A quantum dot of 19 unit cubes in four layers

Layer 1:
· · · · ·
· · A · B
· · · · ·
C · · · ·

Layer 2:
· D · · ·
E F G H I
J K · · ·
L · · · ·

Layer 3:
· M · · ·
N O P · ·
Q · · · ·
R · · · ·

Layer 4:
· · · · ·
· S · · ·
· · · · ·
· · · · ·

Layers are stacked along z, with x to the right and y up the page. Bound the lowest eigenvalue λ of the continuum −∇² in the union of A to S, with ψ = 0 on its surface. How much does λ rise when one cube is removed?

Bounds, including those on each rise, are rounded outwards (lower ones down, upper ones up). Gaps and rises come from the printed bounds.

Enlarging the dot lowers λ, so the enclosing 5×4×4 box gives λ ≥ π²(1/25 + 1/16 + 1/16) ≥ 1.628. The ball of the same volume 19, with a radius just under 1.6554, lies lower too (Faber–Krahn), so λ ≥ π²/1.6554² ≥ 3.601. Along a wall-to-wall chord of length ℓ, the kinetic energy is at least π²/ℓ² per unit probability. Summed over the axis-parallel chords through a point, 1/ℓ² is 1/25 + 1/9 + 1/9 = 59/225 in F; 1/25 + 1/9 + 1/4 = 361/900 in E; 1/9 + 1/9 + 1/4 = 17/36 in N and O; 1/9 + 1/4 + 1/4 = 11/18 in J; 1/25 + 1/9 + 1 = 259/225 in G; 1/9 + 1/9 + 1 = 11/9 in L, P and R; and no less in A, B, C, D, H, I, K, M, Q and S. So λ ≥ 59π²/225 ≥ 2.588.

A plane section, which costs at least its own lowest level (certified separately), can replace two of the chords. Each cube then pays for its section and for the chord normal to it.

normal | sections and their lower bounds | a cheapest cube | λ ≥
x | CEJLNQR 3.47; DFKMOS 4.47; AGP 10.96; BI 12.33; H 19.73 | E: 3.47 + π²/25 | 3.86
y | ABEFGHINOPS 3.10; JKQ 9.58; CLR 10.96; DM 12.33 | E: 3.10 + π²/9 | 4.19
z | DEFGHIJKL 4.16; MNOPQR 7.66; A, B, C, S 19.73 | F: 4.16 + π²/9 | 5.25

The inscribed 3×1×2 box EFGNOP gives λ ≤ 49π²/36 ≤ 13.44. A better trial state mixes the normalized ground states of four boxes, each extended by zero: u₁ on EFGNOP (3×1×2, level 13.44), u₂ on EJLNQR (1×3×2, level 13.44), u₃ on DFMO (1×2×2, level 14.81) and u₄ on EFJK (2×2×1, level 14.81). Where they overlap, (∫uᵢuⱼ, ∫∇uᵢ·∇uⱼ) is (0.128, 0.598) for u₁u₂; (0.429, 2.60) for u₁u₃; (0.291, 1.77) for u₁u₄ and u₂u₄; (0.114, 0.283) for u₃u₄. These are rounded to the safe side, and ψ = 10u₁ + 6u₂ + 6u₃ + 7u₄ has ∫ψ² ≥ 362.6 and ∫|∇ψ|² ≤ 3890.702, so λ ≤ 10.74.

Hersch's method gives each shared face its own number p, and adds p∫ψ² over that face to the energy on one side and −p∫ψ² on the other, which changes nothing in total. Each cube then separates into intervals with these Robin coefficients at their ends (∞ at walls), and λ is at least the lowest cube's level. The table gives each interval's two coefficients and its ground state, with rounded constants and coordinates measured within the cube, and adds up the exact levels, each rounded down.

cube | x ends: ground state | y | z | level ≥
A | (∞, ∞): sin(πx) | (∞, ∞): sin(πy) | (∞, −3.4): sinh(3.39z) | 9.86 + 9.86 − 11.51 = 8.21
B | (∞, ∞): sin(πx) | (∞, ∞): sin(πy) | (∞, −3.4): sinh(3.39z) | 9.86 + 9.86 − 11.51 = 8.21
C | (∞, ∞): sin(πx) | (∞, ∞): sin(πy) | (∞, −3.4): sinh(3.39z) | 9.86 + 9.86 − 11.51 = 8.21
D | (∞, ∞): sin(πx) | (−2, ∞): sinh(1.92(1−y)) | (∞, −0.3): sin(1.35z) | 9.86 − 3.67 + 1.82 = 8.01
E | (∞, −0.5): sin(1.17x) | (0.7, ∞): sin(1.92(1−y)) | (∞, 0.2): sin(1.69z) | 1.35 + 3.68 + 2.85 = 7.88
F | (0.5, 1.9): cos(1.32x − 0.36) | (1.6, 2): cos(1.65y − 0.77) | (∞, 0.5): sin(1.84z) | 1.75 + 2.72 + 3.37 = 7.84
G | (−1.9, 3.4): sinh(1.87(1−x) + 0.62) | (∞, ∞): sin(πy) | (3.4, 0.1): sin(1.29z + 0.36) | −3.52 + 9.86 + 1.65 = 7.99
H | (−3.4, 2.8): cosh(3.40(1−x) + 1.2) | (∞, ∞): sin(πy) | (∞, ∞): sin(πz) | −11.57 + 9.86 + 9.86 = 8.15
I | (−2.8, ∞): sinh(2.78(1−x)) | (∞, ∞): sin(πy) | (3.4, ∞): sin(2.51(1−z)) | −7.72 + 9.86 + 6.28 = 8.42
J | (∞, 0.9): sin(1.99x) | (2.1, −0.7): sinh(0.219y + 0.10) | (∞, 0.9): sin(1.99z) | 3.97 − 0.05 + 3.97 = 7.89
K | (−0.9, ∞): sin(0.542(1−x)) | (∞, −1.6): sinh(1.43y) | (∞, ∞): sin(πz) | 0.29 − 2.04 + 9.86 = 8.11
L | (∞, ∞): sin(πx) | (∞, −2.1): sinh(2.03y) | (3.4, 0.8): sin(1.60z + 0.44) | 9.86 − 4.12 + 2.54 = 8.28
M | (∞, ∞): sin(πx) | (−2.2, ∞): sinh(2.14(1−y)) | (0.3, ∞): sin(1.74(1−z)) | 9.86 − 4.58 + 3.03 = 8.31
N | (∞, −0.6): sin(1.05x) | (1.5, ∞): sin(2.17(1−y)) | (−0.2, ∞): sin(1.43(1−z)) | 1.10 + 4.72 + 2.05 = 7.87
O | (0.6, 2.1): sin(1.39(1−x) + 0.59) | (∞, 2.2): sin(2.33y) | (−0.5, 3.4): sin(0.773(1−z) + 0.22) | 1.93 + 5.41 + 0.59 = 7.93
P | (−2.1, ∞): sinh(2.03(1−x)) | (∞, ∞): sin(πy) | (−0.1, ∞): sin(1.50(1−z)) | −4.12 + 9.86 + 2.26 = 8.00
Q | (∞, ∞): sin(πx) | (1.7, −1.5): sinh(1.49y + 1.4) | (−0.9, ∞): sin(0.542(1−z)) | 9.86 − 2.23 + 0.29 = 7.92
R | (∞, ∞): sin(πx) | (∞, −1.7): sinh(1.55y) | (−0.8, ∞): sin(0.759(1−z)) | 9.86 − 2.42 + 0.57 = 8.01
S | (∞, ∞): sin(πx) | (∞, ∞): sin(πy) | (−3.4, ∞): sinh(3.39(1−z)) | 9.86 + 9.86 − 11.51 = 8.21

Hence λ ≥ 7.84, set by F, which beats the planes' 5.25. Subdividing tightens this. Each row below uses the optimal p on its grid for the lower bound, and Rayleigh–Ritz with piecewise triquadratic functions for the upper one. Graded parts grow as 1:3:5 from both ends.

parts per side | numbers p | functions | lower | upper | gap/upper | time
1 | 24 | 49 | 7.94 | 9.43 | 16% | 10 ms
2 equal | 324 | 747 | 8.30 | 9.23 | 10% | 60 ms
4 equal | 3120 | 7735 | 8.67 | 9.13 | 5.0% | 0.7 s
4 graded | 3120 | 7735 | 8.78 | 9.10 | 3.5% | 0.6 s
6 graded | 11124 | 28259 | 8.91 | 9.08 | 1.9% | 5.9 s

Removing a cube can only raise λ. The same method encloses the new level, here for seven of the cubes, favouring the well-occupied ones, beside the (uncertified) probability that each held before. Rises are measured from [8.91, 9.08].

removed | probability | lower | upper | rise
E | 14% | 10.61 | 10.96 | 16% to 24%
F | 30% | 12.03 | 12.29 | 32% to 38%
G, which cuts off A and BHI | 2.7% | 9.31 | 9.62 | 2.5% to 8.0%
K | 3.7% | 9.70 | 10.00 | 6.8% to 13%
M | 3.0% | 9.51 | 9.79 | 4.7% to 9.9%
N | 9.4% | 10.35 | 10.69 | 13% to 20%
O, which cuts off S | 21% | 11.12 | 11.35 | 22% to 28%